Two-electron density-matrix bounds for chlorine azide (ClNNN), (10e, 10o)

The model geometry is planar Cs, with these bond lengths in Å: N1–Cl 1.71; N1–N2 1.23; N2–N3 1.13. Angles: N1–N2–N3 180°, Cl–N1–N2 116°. H is the Coulomb Hamiltonian of 10 electrons in the 10 natural orbitals of a ¹A′ CASSCF/cc-pVDZ solution, with 14 inner orbitals (11 a′, 3 a″) kept full. This finite model is defined by its integrals in double precision, and its lower bounds say nothing about the continuum.

Orbitals (Cs labels; main atomic weights):
1 (a′): σ(N–N); N2 2s 46%, N1 2p 34%
2 (a′): σ(N–N); N2 2p 44%, N3 2p 39%
3 (a′): σ(N1–Cl); N1 2p 43%, Cl 3p 39%
4 (a″): π(N2–N3); N3 2p 60%, N2 2p 31%
5 (a′): in-plane π(N2–N3); N3 2p 45%, N2 2p 40%
6 (a′): in-plane π*(N2–N3); N3 2p 51%, N2 2p 36%
7 (a″): π*(N–N); N2 2p 42%, N3 2p 38%
8 (a′): σ*(N1–Cl); Cl 3p 38%, N1 2p 37%
9 (a′): σ*(N–N); N2 2s 41%, N3 2p 25%, N1 2p 16%
10 (a′): σ*(N–N); N2 2p 37%, N1 2p 31%

The determinant Φ with occupations |2222200000⟩ lies at −622.7172 hartree. E is H's lowest singlet eigenvalue, in millihartree (mEh) from there, and −E will be called the correlation energy. How closely does each positivity condition bound E, and what does it forbid?

Energy bounds are rounded outwards (lower ones down, upper ones up). The gaps and percentages that follow come from the printed numbers, and are rounded down where marked ≥.

⟨H⟩ is linear in the one- and two-electron density matrices (the moments), so its minimum under conditions that every state obeys is a lower bound, here certified in interval arithmetic. The minimizing moments are called the optimum. With annihilators a, occupations n = a†a and their total N, ⟨B†B⟩ ≥ 0 for any linear combination B of monomials aa (D), a†a† (Q) or a†a (G). For aaa (T1) or a†aa (T2), the three-electron terms cancel in ⟨B†B + BB†⟩ ≥ 0. The moments are spin-invariant, and obey the sum rules ⟨X(N − 10)⟩ = ⟨XS_z⟩ = 0 for X = 1 or a†a. So the 10 electrons form 15 singlet and 30 triplet pairs, as do the 10 holes. The 1,526 distinct moments fill blocks of these sizes.
operators | A′ | A″
D, Q, spin 0 | 39 | 16
D, Q, spin 1 | 29 | 16
G, spin 0 | 68 | 32
G, spin 1 | 68 | 32
T1, spin 1/2 | 200 | 130
T1, spin 3/2 | 64 | 56
T2, spin 1/2 | 608 | 392
T2, spin 3/2 | 264 | 186

H couples Φ by V = 251 mEh to a function with occupations |2221111000⟩ that lies Δ = 1231 above it, so those two alone reach about Δ/2 − √(V² + Δ²/4) = −49. Full CI (9,996 ¹A′ functions) gives a state Ψ with the leading weights |2222200000⟩ 0.904, |2221111000⟩ 0.017, |2222020000⟩ 0.015, |2220202000⟩ 0.013, |2202200200⟩ 0.0094, |2121201010⟩ 0.0042 and occupations 1.985, 1.978, 1.962, 1.943, 1.931, 0.070, 0.057, 0.039, 0.024, 0.012. Ψ proves E ≤ −187.732 and is numerically exact, so a lower bound's gap to that is its own slack. Among cheaper upper bounds, CISD (207 functions) gives −171.5, CISDT (1,091 functions) gives −172.6 and CISDTQ (3,425 functions) gives −187.07.

In the ladder, Pauli caps each spin orbital at one electron. An eigenvalue is the least value of a condition's mean square over B with coefficients of norm 1, and the last column has those below −10⁻⁵ of the next two conditions, at each optimum.
conditions | E ≥ | gap | gap over −E | seconds | eigenvalues
D | −9063 | 8875.268 | 4728% | 1.9 | Q −4.0, G −20
D+Pauli | −6096 | 5908.268 | 3147% | 1.8 | Q −1.0, G −7.2
DQ | −2083 | 1895.268 | 1010% | 1.6 | G −4.0, T1 −0.50
DG | −220.4 | 32.668 | 17% | 2.8 | Q −0.051, T1 −0.049
DQG | −212.9 | 25.168 | 13% | 3.4 | T1 −0.0087, T2 −0.013
DQG+T1 | −198.28 | 10.548 | 5.6% | 8.8 | T2 −0.0043
DQG+T2 | −189.017 | 1.285 | 0.68% | 51 | T1 −0.00003
DQG+T1+T2 | −189.016 | 1.284 | 0.68% | 61 | –

D alone lets orbital 2 [σ(N–N)] hold 4.76 electrons, and Pauli closes 33% of the D gap.

The D+Pauli optimum violates Q, for example on orbitals 1, 2 [σ(N–N)]. For B = a†₁↑a†₂↓, B†B = (1−n₁↑)(1−n₂↓) = 1 − n₁↑ − n₂↓ + n₁↑n₂↓ has the mean 0.001 in Ψ, but −0.975 in that optimum. In all, Q closes 68% of the D+Pauli gap. Imposing this inequality alone gives E ≥ −5974, or 3.0% of the gain from Q. All of Q on these 2 orbitals gives E ≥ −5424, or 17% of that gain.

The DQ optimum violates G, for example on orbitals 3 [σ(N1–Cl)], 5 [in-plane π(N2–N3)] and 6 [in-plane π*(N2–N3)]. Take B₁ = a†₃↑a₅↑ and B₂ = a†₃↑a₆↑.
rounded mean of | Ψ | DQ
B₁†B₁ = (1−n₃↑)n₅↑ = n₅↑ − n₃↑n₅↑ | 0.018 | −0.132
B₂†B₂ = (1−n₃↑)n₆↑ = n₆↑ − n₃↑n₆↑ | 0.005 | −0.203
B₁†B₂ = (1 − n₃↑)a†₅↑a₆↑ | 0.000 | −0.653
The last column's −0.203 for B₂ is already impossible, and the cross term makes it worse. For B = B₁ + B₂, ⟨B†B⟩ = −0.132 − 0.203 − 2×0.653 = −1.641, against 0.023 in Ψ. In all, G closes 99% of the DQ gap. Imposing this 2×2 block alone gives E ≥ −2076, or 0.4% of the gain from G. All of G on these 3 orbitals gives E ≥ −2052, or 1.7% of that gain.

The DG optimum violates Q, for example on orbitals 1 [σ(N–N)], 4 [π(N2–N3)] and 7 [π*(N–N)]. Take B₁ = a†₇↑a†₇↓, B₂ = a†₄↑a†₄↓ and B₃ = a†₁↑a†₁↓.
rounded mean of | Ψ | DG
B₁†B₁ = (1−n₇↑)(1−n₇↓) = 1 − n₇↑ − n₇↓ + n₇↑n₇↓ | 0.958 | 0.957
B₂†B₂ = (1−n₄↑)(1−n₄↓) = 1 − n₄↑ − n₄↓ + n₄↑n₄↓ | 0.015 | 0.014
B₃†B₃ = (1−n₁↑)(1−n₁↓) = 1 − n₁↑ − n₁↓ + n₁↑n₁↓ | 0.003 | 0.006
B₁†B₂ = a₇↓a₇↑a†₄↑a†₄↓ = a†₄↑a†₄↓a₇↓a₇↑ | −0.117 | −0.134
B₁†B₃ = a₇↓a₇↑a†₁↑a†₁↓ = a†₁↑a†₁↓a₇↓a₇↑ | −0.015 | −0.082
B₂†B₃ = a₄↓a₄↑a†₁↑a†₁↓ = a†₁↑a†₁↓a₄↓a₄↑ | 0.003 | −0.002
For B = B₁ + 3B₂ + 3B₃, the last column gives ⟨B†B⟩ = 0.957 + 9×0.014 + 9×0.006 − 6×0.134 − 6×0.082 − 18×0.002 = −0.195, against 0.382 in Ψ. In all, Q closes 23% of the DG gap. Imposing this 3×3 block alone gives E ≥ −219.8, or 8.0% of the gain from Q. All of Q on these 3 orbitals gives E ≥ −219.8, or 8.0% of that gain.

The DQG optimum violates T1, for example on orbitals 1 [σ(N–N)], 4 [π(N2–N3)] and 7 [π*(N–N)]. Take B₁ = a₇↑a₁↓a₁↑ and B₂ = a₇↑a₄↓a₄↑ (braces are anticommutators).
rounded mean of | Ψ | DQG
{B₁†, B₁} = n₁↑n₁↓n₇↑ + (1−n₁↑)(1−n₁↓)(1−n₇↑) = 1 − n₁↑ − n₁↓ − n₇↑ + n₁↑n₁↓ + n₁↑n₇↑ + n₁↓n₇↑ | 0.0298 | 0.0252
{B₂†, B₂} = n₄↑n₄↓n₇↑ + (1−n₄↑)(1−n₄↓)(1−n₇↑) | 0.0011 | −0.0001
{B₁†, B₂} = [n₇↑ + (1−n₇↑)]a†₁↑a†₁↓a₄↓a₄↑ = a†₁↑a†₁↓a₄↓a₄↑ | 0.0026 | 0.0072
The last column's −0.0001 for B₂ is already impossible, and the cross term makes it worse. For B = B₁ − 3B₂, ⟨B†B + BB†⟩ = 0.0252 − 9×0.0001 − 6×0.0072 = −0.0189, against 0.0241 in Ψ. In all, T1 closes 58% of the DQG gap. Imposing this 2×2 block alone gains next to nothing. All of T1 on these 3 orbitals gives E ≥ −212.7, or 1.4% of the gain from T1.

The DQG optimum violates T2, for example on orbitals 1 [σ(N–N)], 5 [in-plane π(N2–N3)] and 7 [π*(N–N)]. Take B₁ = a†₅↑a₇↑a₁↑ and B₂ = a†₅↓a₇↓a₁↑.
rounded mean of | Ψ | DQG
{B₁†, B₁} = n₁↑(1−n₅↑)n₇↑ + (1−n₁↑)n₅↑(1−n₇↑) = n₅↑ − n₁↑n₅↑ + n₁↑n₇↑ − n₅↑n₇↑ | 0.0114 | 0.0039
{B₂†, B₂} = n₁↑(1−n₅↓)n₇↓ + (1−n₁↑)n₅↓(1−n₇↓) | 0.0102 | 0.0023
{B₁†, B₂} = −[n₁↑ + (1−n₁↑)]a†₅↓a†₇↑a₇↓a₅↑ = −a†₅↓a†₇↑a₇↓a₅↑ | −0.0027 | −0.0048
In the last column the cross term's size exceeds the Cauchy–Schwarz limit √(0.0039×0.0023) = 0.0030. For B = B₁ + B₂, ⟨B†B + BB†⟩ = 0.0039 + 0.0023 − 2×0.0048 = −0.0034, against 0.0162 in Ψ. In all, T2 closes 95% of the DQG gap. Imposing this 2×2 block alone gains next to nothing. All of T2 on these 3 orbitals gains next to nothing.

T2 closes 88% of the DQG+T1 gap. Its eigenvalue −0.0043 at that optimum belongs to B = 0.42 n₆↑a₅↑ + 0.23 a†₆↓a₆↑a₅↓ + 0.22 a†₆↓a₈↓a₅↑ + 0.21 a†₆↑a₈↑a₅↑ + 0.21 n₈↑a₃↑ + …

The optima's moments, here and above, are uncertified. In this selection, n with no arrow counts both spins, and S is an orbital's spin.
rounded mean of | Ψ | DQG+T1+T2 | DQG+T1 | DQG | DQ
n₁ | 1.985 | 1.985 | 1.983 | 1.977 | 1.000
n₂ | 1.978 | 1.977 | 1.975 | 1.976 | 1.000
n₃ | 1.962 | 1.961 | 1.959 | 1.957 | 1.000
n₄ | 1.943 | 1.941 | 1.936 | 1.933 | 1.000
n₅ | 1.931 | 1.929 | 1.924 | 1.919 | 1.000
n₆ | 0.070 | 0.071 | 0.078 | 0.083 | 1.000
n₇ | 0.057 | 0.059 | 0.063 | 0.066 | 1.000
n₈ | 0.039 | 0.039 | 0.042 | 0.045 | 1.000
n₉ | 0.024 | 0.024 | 0.027 | 0.028 | 1.000
n₁₀ | 0.012 | 0.012 | 0.013 | 0.018 | 1.000
a†₆↑a†₆↓a₅↓a₅↑ | −0.125 | −0.126 | −0.130 | −0.138 | 0.171
a†₇↑a†₇↓a₄↓a₄↑ | −0.117 | −0.118 | −0.122 | −0.120 | −0.011
a†₈↑a†₈↓a₃↓a₃↑ | −0.100 | −0.100 | −0.103 | −0.106 | 0.137
S₄·S₇ | −0.016 | −0.016 | −0.017 | −0.017 | 0.152
S₅·S₆ | −0.014 | −0.013 | −0.014 | −0.014 | −0.317

So −189.016 ≤ E ≤ −187.732. CISD provably holds at least 171.5/212.9 ≥ 80.5% of the correlation energy by DQG, and 171.5/189.016 ≥ 90.7% by DQG+T1+T2.